Free energy of the four-state Potts ferromagnet on the star (3.12.12) lattice with two types of bond

The infinite star (3.12.12) lattice has sites A to F in each cell (x,y). With a bare letter meaning cell 0, the bonds of type 1 are the translates of A–B, A–C, A–F(0,−1), B–C, B–E(−1,0) and C–D; those of type 2 are the translates of D–E, D–F and E–F. Each site has one of the colours a, b, c, d, and δᵢⱼ is 1 for equal colours and 0 otherwise. The Boltzmann weight has a factor (5/2)^δᵢⱼ for each bond of type 1 and 3^δᵢⱼ for each bond of type 2. Z sums these weights on a box of N sites with free boundaries. Bound p = lim (ln Z)/N, which is −βf per site.

Bounds are rounded outwards (lower ones down, upper ones up). Gaps and percentages come from the printed numbers.

The best product state found is uniform. By Gibbs–Bogoliubov, p is at least any state's entropy plus its mean log weight, here ln 4 + (1/4) ln(5/2) + (1/8) ln 3, so p ≥ 1.7526.

Order the sites by y, then x, then letter, and write the weight as a product of one factor W per site, which depends on that site and on a few earlier ones, its shield. Summing over the last site turns its W into a number R(shield), and so on backwards, so each site multiplies Z by between min R and max R. Moving a positive factor from some sites in one W to their translates in another leaves p unchanged, and can make R more even. Each site is numbered 0, and its shield 1, 2, … is the first k of its list, but always includes those before the semicolon, with which it interacts.
A: F(0,−1); E(−1,0), F(1,−1), F(−1,0), F(2,−1), F(−2,0)
B: A, E(−1,0); F(1,−1), F(−1,0), F(2,−1), F(−2,0)
C: B, A; F(1,−1), F(−1,0), F(2,−1), F(−2,0)
D: C; F(1,−1), F(−1,0), F(2,−1), F(−2,0), F(3,−1)
E: D; F(1,−1), F(2,−1), F(−1,0), F(3,−1), F(−2,0)
F: E, D; F(−1,0), F(2,−1), F(−2,0), F(1,−1)
Shield states are listed up to permuting the colours.

With nothing moved, only the sites that interact with site 0 matter.
A: W = (5/2)^δ₀₁, and R = 5/2 + 3 = 11/2 always.
B: W = (5/2)^(δ₀₁ + δ₀₂), so R(aa) = 25/4 + 3 = 37/4, R(ab) = 2×5/2 + 2 = 7.
C: W = (5/2)^(δ₀₁ + δ₀₂), so R(aa) = 25/4 + 3 = 37/4, R(ab) = 2×5/2 + 2 = 7.
D: W = (5/2)^δ₀₁, and R = 5/2 + 3 = 11/2 always.
E: W = 3^δ₀₁, and R = 3 + 3 = 6 always.
F: W = 3^(δ₀₁ + δ₀₂), so R(aa) = 9 + 3 = 12, R(ab) = 2×3 + 2 = 8.
Hence 11/2 × 7 × 7 × 11/2 × 6 × 8 ≤ e^(6p) ≤ 11/2 × 37/4 × 37/4 × 11/2 × 6 × 12, and 1.862 ≤ p ≤ 2.023.

At k = 1, move factors from 1,2 of C to 0,1 of B and 1,2 of F to 0,1 of E.
A: W = (5/2)^δ₀₁, and R = 5/2 + 3 = 11/2 always.
B: W = (5/2)^(δ₀₁ + δ₀₂) · (4/3)^δ₀₁, so R(aa) = 25/3 + 3 = 34/3, R(ab) = 10/3 + 5/2 + 2 = 47/6.
C: W = (5/2)^(δ₀₁ + δ₀₂) · (3/4)^δ₁₂, so R(aa) = 75/16 + 3×3/4 = 111/16, R(ab) = 2×5/2 + 2 = 7.
D: W = (5/2)^δ₀₁, and R = 5/2 + 3 = 11/2 always.
E: W = 3^δ₀₁ · (3/2)^δ₀₁, and R = 9/2 + 3 = 15/2 always.
F: W = 3^(δ₀₁ + δ₀₂) · (2/3)^δ₁₂, and R = 6 + 3×2/3 = 8 always.
Hence 11/2 × 47/6 × 111/16 × 11/2 × 15/2 × 8 ≤ e^(6p) ≤ 11/2 × 34/3 × 7 × 11/2 × 15/2 × 8, and 1.916 ≤ p ≤ 1.980.

At k = 2, move factors from 1,2 of A to 2,0 of E; 1,2 of B to 0,2 of A; 1,2 of C to 0,1 of B; 1,2 of E to 0,2 of D and 1,2 of F to 0,1 of E.
A: W = (5/2)^δ₀₁ · (9/10)^δ₁₂ · (13/9)^δ₀₂, so R(aa) = 13/4 + 3×9/10 = 119/20, R(ab) = 5/2 + 13/9 + 2 = 107/18.
B: W = (5/2)^(δ₀₁ + δ₀₂) · (9/13)^δ₁₂ · (33/25)^δ₀₁, so R(aa) = 297/52 + 3×9/13 = 405/52, R(ab) = 33/10 + 5/2 + 2 = 39/5.
C: W = (5/2)^(δ₀₁ + δ₀₂) · (25/33)^δ₁₂, so R(aa) = 625/132 + 3×25/33 = 925/132, R(ab) = 2×5/2 + 2 = 7.
D: W = (5/2)^δ₀₁ · (41/39)^δ₀₂, so R(aa) = 205/78 + 3 = 439/78, R(ab) = 5/2 + 41/39 + 2 = 433/78.
E: W = 3^δ₀₁ · (10/9)^δ₀₂ · (39/41)^δ₁₂ · (3/2)^δ₀₁, so R(aa) = 195/41 + 3×39/41 = 312/41, R(ab) = 9/2 + 10/9 + 2 = 137/18.
F: W = 3^(δ₀₁ + δ₀₂) · (2/3)^δ₁₂, and R = 6 + 3×2/3 = 8 always.
Hence 107/18 × 405/52 × 7 × 433/78 × 312/41 × 8 ≤ e^(6p) ≤ 119/20 × 39/5 × 925/132 × 439/78 × 137/18 × 8, and 1.9339 ≤ p ≤ 1.9369.

At k = 3, move factors from 1,2 of A to 2,0 of E; 1,2 of B to 0,2 of A; 1,2 of C to 0,1 of B; 1,2 of D to 0,3 of C; 1,2 of E to 0,2 of D and 1,2 of F to 0,1 of E.
A: W = (5/2)^δ₀₁ · (9/10)^δ₁₂ · (13/9)^δ₀₂, so R(aaa) = R(aab) = 13/4 + 3×9/10 = 119/20, R(aba) = R(abb) = R(abc) = 5/2 + 13/9 + 2 = 107/18.
B: W = (5/2)^(δ₀₁ + δ₀₂) · (9/13)^δ₁₂ · (37/28)^δ₀₁, so R(aaa) = R(aab) = 8325/1456 + 3×9/13 = 873/112, R(aba) = R(abb) = R(abc) = 185/56 + 5/2 + 2 = 437/56.
C: W = (5/2)^(δ₀₁ + δ₀₂) · (28/37)^δ₁₂ · (72/71)^δ₀₃, so R(aaa) = 4.79635 + 3×0.75676 ≈ 7.0666, R(aab) = 4.7297 + 0.7674 + 2×0.7568 = 7.0107, R(aba) = R(abb) = 2.5352 + 2.5000 + 2 = 7.0352, R(abc) = 2×2.5000 + 1.0141 + 1 = 7.0141.
D: W = (5/2)^δ₀₁ · (71/72)^δ₁₂ · (41/39)^δ₀₂, so R(aaa) = R(aab) = 2.5917 + 3×0.9861 = 5.5500, R(aba) = R(abb) = R(abc) = 2.5000 + 1.0513 + 2 = 5.5513.
E: W = 3^δ₀₁ · (10/9)^δ₀₂ · (39/41)^δ₁₂ · (3/2)^δ₀₁, so R(aaa) = R(aab) = 195/41 + 3×39/41 = 312/41, R(aba) = R(abb) = R(abc) = 9/2 + 10/9 + 2 = 137/18.
F: W = 3^(δ₀₁ + δ₀₂) · (2/3)^δ₁₂, and R = 6 + 3×2/3 = 8 always.
Hence, rounding outwards, 107/18 × 873/112 × 7.0106 × 5.5500 × 312/41 × 8 ≤ e^(6p) ≤ 119/20 × 437/56 × 7.0667 × 5.5513 × 137/18 × 8, and 1.9343 ≤ p ≤ 1.9361.

Next, arbitrary moved factors are optimized for each side separately, the lower one by a local search. The upper bound is then the Markov entropy decomposition, which replaces the entropy per site by that of a site given its shield. Gaps are relative to Δ = p − 1.7527, the gain over uniformly random states, which is 0.182 at the midpoint of the best bounds.
k | shield states | p ≥ | p ≤ | gap/Δ | time
1 | 9 | 1.917 | 1.979 | 34% | 0.06 s
2 | 12 | 1.9343 | 1.9367 | 1.3% | 0.06 s
3 | 30 | 1.93483 | 1.93500 | 0.093% | 0.08 s
4 | 90 | 1.934879 | 1.934911 | 0.018% | 0.1 s
5 | 306 | 1.9348863 | 1.9348904 | 0.0023% | 0.2 s
6 | 1,122 | 1.93488774 | 1.93488816 | 0.00023% | 1 s

The Bethe approximation, 1.9075, lies 15% of Δ below the best lower bound. At k = 5, the upper bound is 2.023 with nothing moved, no better with one-site factors, 1.9349623 with pairs, 1.9348906 with triples and 1.9348904 with four-site factors, as with all factors.

The local distribution that attains the k = 6 upper bound has, uncertified, ⟨δᵢⱼ⟩ = 0.489 on type 1 and ⟨δᵢⱼ⟩ = 0.600 on type 2, against 0.250 and 0.250 in the product state. With the weight 3^(δᵢⱼ) changed to w^(δᵢⱼ), the bounds on p are these.
w | product state ≥ | k = 5 ≥ | k = 5 ≤
3/2 | 1.666 | 1.77417012 | 1.77417037
2 | 1.702 | 1.8301185 | 1.8301197
5/2 | 1.729 | 1.8836668 | 1.8836693
3 | 1.752 | 1.9348863 | 1.9348904
4 | 1.790 | 2.0297352 | 2.0297428
5 | 1.873 | 2.1142433 | 2.1142531
8 | 2.083 | 2.315852 | 2.315865